Is there a gap in a qutrit chain with the moves 01 ↔ 12 ↔ 22 and 10 ↔ 11?

Each site of an infinite chain has the states |0⟩, |1⟩, |2⟩, and H = Σhᵢ, where hᵢ acts on 2 consecutive sites as P₁ + P₂ + 2P₃, with orthogonal projectors on
P₁: |01⟩ − 2|12⟩ + |22⟩
P₂: |10⟩ − 2|11⟩
P₃: the span of |20⟩, |21⟩
Bound Δ, the infimum of the positive spectrum over all finite defects and domain walls between zero-energy states.

All bounds are rounded outwards (lower ones down, upper ones up). The percentage width comes from the printed bounds, as does the percentage after “at least”, which is rounded down.

Up to period 3, the repeating pattern on which no term acts is 0.

Upper bounds. H maps a finite defect in such patterns only to other shapes and positions of it, and any positive level among these is at least Δ (z is the Bloch phase per step, tried at ±1). A search of hundreds of defects for low levels gave these examples:
- …000 2 000… cannot move. On it H = 2.
- …000 12111 000… reaches more than 1000 shapes. Keeping 3, 10, 40, 200, 1000 of them, always adding the narrowest neighbour (widths up to 5, 5, 5, 6, 7), and minimizing ⟨H²⟩/⟨H⟩, which ignores zero modes, gives Δ ≤ 2.06, 0.175, 0.1372, 0.1312, 0.1310, the last at z = 1.

On 3 sites, h₁+h₂ splits the strings on which it acts into connected classes:
the 13 strings connected to 001: eigenvalues 0 (×3), 0.0398, 0.0946, 0.238, 0.712, …
010 011 120 121 220 221: [[11,−12,−10,0,5,0], [−12,29,0,−10,0,5], [−10,0,80,0,−10,0], [0,−10,0,80,0,−10], [5,0,−10,0,65,0], [0,5,0,−10,0,65]]/30, characteristic polynomial (x − 2)²(3x² − 9x + 1)(6x² − 24x + 19), eigenvalues (9 − √69)/6, (12 − √30)/6, 2 (×2), (9 + √69)/6, …
020 (and 3 more with this spectrum): 2
210 211: [[11,−2], [−2,14]]/5, eigenvalues 2, 3

Lower bounds. Let εₘ be the least nonzero level of m consecutive terms with open ends. Terms more than 1 apart commute, so their products are ≥ 0, and ‖h‖ ≤ 2. Squaring the block and adding its translates, as Knabe did, then gives Δ ≥ (mεₘ − 2)/(m − 1), which no length below makes positive. More flexibly, a semidefinite program makes Σᵢⱼhᵢhⱼ/(m − |i − j|) − γΣhᵢ/m + Y⊗1 − 1⊗Y ≥ 0 on the block, where Y acts on the excited states of m − 1 terms, within each class of strings that they connect. Over all translates Y cancels and only distant products are missing, so H² ≥ γH and Δ ≥ γ.
m | largest matrix | εₘ ≥ | in the class of | unknowns in Y | γ | seconds
2 | 13 | 0.0398 | 001 | 4 | fails (≈ −0.99) | 0.03
3 | 69 | 0.00182 | 0001 | 83 | fails (≈ −0.019) | 0.1
4 | 223 | 0.00473 | 00001 | 2357 | 0.1285 | 7

What mattered at m = 4. Each version of that inequality is limited by a worst block state (uncertified), whose products at distance 0, 1, … add up to about the best γ, in units of its energy. With Y = 0 it has 2, 21, 41, 36% of its energy on successive terms, whereas Y forces equal shares.
version | % of its energy in the leading parts of h | products by distance | γ
Y = 0 | P₁: 67, P₃: 25, P₂: 8 | 1.254, −1.679, 0.045, 0.002 | none
no products beyond distance 1 | P₁: 64, P₃: 28, P₂: 8 | 1.277, −1.330 | none
full | P₁: 65, P₃: 28, P₂: 7 | 1.283, −1.206, 0.048, 0.003 | 0.1285

So 0.1285 ≤ Δ ≤ 0.1310, a width of 1.9% of the upper bound. The level ε₄ ≤ 0.00474, with 3, 25, 41, 31% of its energy on successive terms, lies at least 96% below Δ: the ends put it inside the bulk gap.